Onsager's bound for Bi³⁸⁺

In atomic units and in the continuum, 45 electrons around a fixed charge 83 have H = Σ (pᵢ²/2 − 83/rᵢ) + Σ 1/rᵢⱼ, with 990 pairs. Bound the lowest energy E.

Final and intermediate bounds are rounded outwards (lower ones down, upper ones up), with their coefficients rounded in the safe direction. Gaps and percentages come from the printed numbers.

1. Bare shells. The repulsion is positive and can be dropped. The levels −6889/(2n²), with 2n² places each, fill as 2, 8, 18, 17, so E ≥ −(6889/2)·(2 + 8/4 + 18/9 + 17/16) = −778457/32 ≥ −24327.

2. Screened shells. Let v = δ/(e^(δr) − 1). Lowering the centrifugal 1/r² to v² + δv makes −83v solvable (Eckart), with levels −(83/n − nδ/2)²/2 for all ℓ < n. Once n²δ ≥ 166 a level counts as 0, which is higher. Their filled sum is at least
S = −(83 − δ/2)² − 4(83/2 − δ)² − 9(83/3 − 3δ/2)² − (17/2)(83/4 − 2δ)² = −778457/32 + 3735δ/2 − 117δ²/2.
A cloud with potential Q(1/r − v) turns p²/2 − 83/r into Q/83 of the screened operator plus 1 − Q/83 of the bare one, and each is filled separately.

3. One kernel for everything. The kernel w = 1/r − v has a positive Fourier transform (Mathieu's inequality), and w(0) = δ/2. So the w-energy of 45 unit charges and a central −Q, self-energies included, isn't negative: Σ 1/rᵢⱼ ≥ QΣ w(rᵢ) − (45 + Q²)δ/4. Here and below, the rows show the best Q from a scan of integers, and a few others.
Q = 22: E ≥ (22/83)S − (61/83)·24327 − (45/4 + 484/4)δ ≥ −24327 + 362.7δ − 15.51δ², at least −22209 for δ = 12.
Q = 31: E ≥ (31/83)S − (52/83)·24327 − (45/4 + 961/4)δ ≥ −24327 + 446δ − 21.85δ², at least −22052 for δ = 10.
Q = 45: E ≥ (45/83)S − (38/83)·24327 − (45/4 + 2025/4)δ ≥ −24327 + 495δ − 31.72δ², at least −22396 for δ = 7.8.

4. Onsager's inequality. The kernel (1 − e^(−μr))/r < 1/r is positive definite, and completing its square about a potential u(r)/r with u(0) = 0 gives Σ 1/rᵢⱼ ≥ Σ u(rᵢ)/rᵢ − ½∫(u′² + u″²/μ²)dr − 45μ/2. For u = Q(1 − rv) the integral term is Q²(δ + δ³/(5μ²))(15 − π²)/36, and (15 − π²)/36 < 1/7. The best μ/δ is near (4Q²/1575)^(1/3).
Q = 22, μ = 1.1δ: E ≥ (22/83)S − (61/83)·24327 − (484/7 + 484/(35·1.1²) + 45·1.1/2)δ ≥ −24327 + 389.6δ − 15.51δ², at least −21884 for δ = 13.
Q = 33, μ = 1.4δ: E ≥ (33/83)S − (50/83)·24327 − (1089/7 + 1089/(35·1.4²) + 45·1.4/2)δ ≥ −24327 + 539.5δ − 23.26δ², at least −21203 for δ = 12.
Q = 45, μ = 1.7δ: E ≥ (45/83)S − (38/83)·24327 − (2025/7 + 2025/(35·1.7²) + 45·1.7/2)δ ≥ −24327 + 664.9δ − 31.72δ², at least −20850 for δ = 10.
Q = 51, μ = 1.9δ: E ≥ (51/83)S − (32/83)·24327 − (2601/7 + 2601/(35·1.9²) + 45·1.9/2)δ ≥ −24327 + 712.5δ − 35.95δ², at least −20797 for δ = 9.9.

5. A trial state. For this bound, take the filling 1s² 2p⁶ 2s² 3d¹⁰ 3s² 3p⁶ 4f¹⁴ 4s² 4p¹, which needn't be the atom's own. Average over determinants and drop exchange. By Newton's theorem each pair repels by at most ⟨1/r⟩ of its later member, so each subshell sees a point charge Z* and can be hydrogenic. Within a nodeless one there is a further factor 1 − C(4n, 2n)/16ⁿ, at most 5/8 for 1s, 0.73 for 2p, 0.78 for 3d and 0.81 for 4f. Some combination of hydrogenic 2p, 3p and 4p is orthogonal to the 2p and 3p already chosen, and serves as 4p with energy at most −Z*²/32; likewise for 2s, 3s, 3p and 4s.
1s²: Z* = 83 − 5/16 = 82.6875, energy −2·82.6875²/2 ≤ −6837
2p⁶: Z* = 83 − 2 − 2.5·0.73 = 79.175, energy −6·79.175²/8 ≤ −4701
2s²: Z* = 83 − 8 − 0.5 = 74.5, energy −2·74.5²/8 ≤ −1387
3d¹⁰: Z* = 83 − 10 − 4.5·0.78 = 69.49, energy −10·69.49²/18 ≤ −2682
3s²: Z* = 83 − 20 − 0.5 = 62.5, energy −2·62.5²/18 ≤ −434
3p⁶: Z* = 83 − 22 − 2.5 = 58.5, energy −6·58.5²/18 ≤ −1140
4f¹⁴: Z* = 83 − 28 − 6.5·0.81 = 49.735, energy −14·49.735²/32 ≤ −1082
4s²: Z* = 83 − 42 − 0.5 = 40.5, energy −2·40.5²/32 ≤ −102
4p¹: Z* = 83 − 44 = 39, energy −39²/32 ≤ −47
The sum gives E ≤ −18412.

Result: −20797 ≤ E ≤ −18412. Relative to the trial state's total binding, 18412, the gaps are 32.1% (no repulsion), 19.8% (Onsager, one kernel) and 13.0% (Onsager). Screening with Q = 51 closes 59.7% of the first gap.

Uncertified slack: at Q = 51 and δ = 9.9 the true one-particle levels are 1s² −3199.6, 2s² −638.6, 2p⁶ −633.7, 3s² −196.4, 3p⁶ −192.0, 3d¹⁰ −183.0, 4s² −73.6, 4p⁶ −70.6, 4d⁹ −64.3. They sum to about −16003, against (51/83)S − (32/83)·24327 ≈ −16490, so step 2 loses 487. A numerical mean field with exchange gives −19256, which is 844 below the trial bound. That leaves 1054 of the gap 2385 to Onsager's step and that estimate's own error.

Second case. Onsager's bound for Sg⁶¹⁺. 45 electrons around a fixed charge 106 have H = Σ (pᵢ²/2 − 106/rᵢ) + Σ 1/rᵢⱼ, with 990 pairs.

1. Bare shells. The levels −5618/n², with 2n² places each, fill as 2, 8, 18, 17, so E ≥ −5618·(2 + 8/4 + 18/9 + 17/16) = −317417/8 ≥ −39680.

2. Screened shells. Their filled sum is at least
S = −(106 − δ/2)² − 4(53 − δ)² − 9(106/3 − 3δ/2)² − (17/2)(53/2 − 2δ)² = −317417/8 + 2385δ − 117δ²/2.

3. Onsager's inequality. The kernel (1 − e^(−μr))/r < 1/r is positive definite, and completing its square about a potential u(r)/r with u(0) = 0 gives Σ 1/rᵢⱼ ≥ Σ u(rᵢ)/rᵢ − ½∫(u′² + u″²/μ²)dr − 45μ/2. The best μ/δ is near (4Q²/1575)^(1/3).
Q = 22, μ = 1.1δ: E ≥ (11/53)S − (42/53)·39680 − (484/7 + 484/(35·1.1²) + 45·1.1/2)δ ≥ −39680 + 389.6δ − 12.15δ², at least −36560 for δ = 16.
Q = 33, μ = 1.4δ: E ≥ (33/106)S − (73/106)·39680 − (1089/7 + 1089/(35·1.4²) + 45·1.4/2)δ ≥ −39680 + 539.5δ − 18.22δ², at least −35690 for δ = 15.
Q = 45, μ = 1.7δ: E ≥ (45/106)S − (61/106)·39680 − (2025/7 + 2025/(35·1.7²) + 45·1.7/2)δ ≥ −39680 + 664.9δ − 24.84δ², at least −35240 for δ = 13.
Q = 51, μ = 1.9δ: E ≥ (51/106)S − (55/106)·39680 − (2601/7 + 2601/(35·1.9²) + 45·1.9/2)δ ≥ −39680 + 712.5δ − 28.15δ², at least −35180 for δ = 13.

4. A trial state.
1s²: Z* = 106 − 5/16 = 105.6875, energy −2·105.6875²/2 ≤ −11169
2p⁶: Z* = 106 − 2 − 2.5·0.73 = 102.175, energy −6·102.175²/8 ≤ −7829
2s²: Z* = 106 − 8 − 0.5 = 97.5, energy −2·97.5²/8 ≤ −2376
3d¹⁰: Z* = 106 − 10 − 4.5·0.78 = 92.49, energy −10·92.49²/18 ≤ −4752
3s²: Z* = 106 − 20 − 0.5 = 85.5, energy −2·85.5²/18 ≤ −812
3p⁶: Z* = 106 − 22 − 2.5 = 81.5, energy −6·81.5²/18 ≤ −2214
4f¹⁴: Z* = 106 − 28 − 6.5·0.81 = 72.735, energy −14·72.735²/32 ≤ −2314
4s²: Z* = 106 − 42 − 0.5 = 63.5, energy −2·63.5²/32 ≤ −252
4p¹: Z* = 106 − 44 = 62, energy −62²/32 ≤ −120
The sum is −31838, and rounding up, E ≤ −31830.

Result: −35180 ≤ E ≤ −31830. Relative to the trial state's total binding, 31830, the gaps are 24.7% (no repulsion) and 10.5% (Onsager). Screening with Q = 51 closes 57.3% of the first gap.

Uncertified slack: at Q = 51 and δ = 13 the true one-particle levels are 1s² −5297, 2s² −1113, 2p⁶ −1107, 3s² −381, 3p⁶ −375, 3d¹⁰ −363, 4s² −166, 4p⁶ −162, 4d⁹ −153. They sum to about −28785, against (51/106)S − (55/106)·39680 ≈ −29518, so step 2 loses 733. A numerical mean field with exchange gives −33038, which is 1208 below the trial bound. That leaves 1409 of the gap 3350 to Onsager's step and that estimate's own error.

Rescaling step 1 shows that a state with kinetic energy T has a nuclear attraction of at most 2√(39680T). In the state of energy E, T = −E ≥ 31830 by the virial theorem, and the repulsion is the attraction less 2T. That falls with T here, so ⟨Σ 1/rᵢⱼ⟩ ≤ 2√(39680·31830) − 2·31830 ≤ 7420.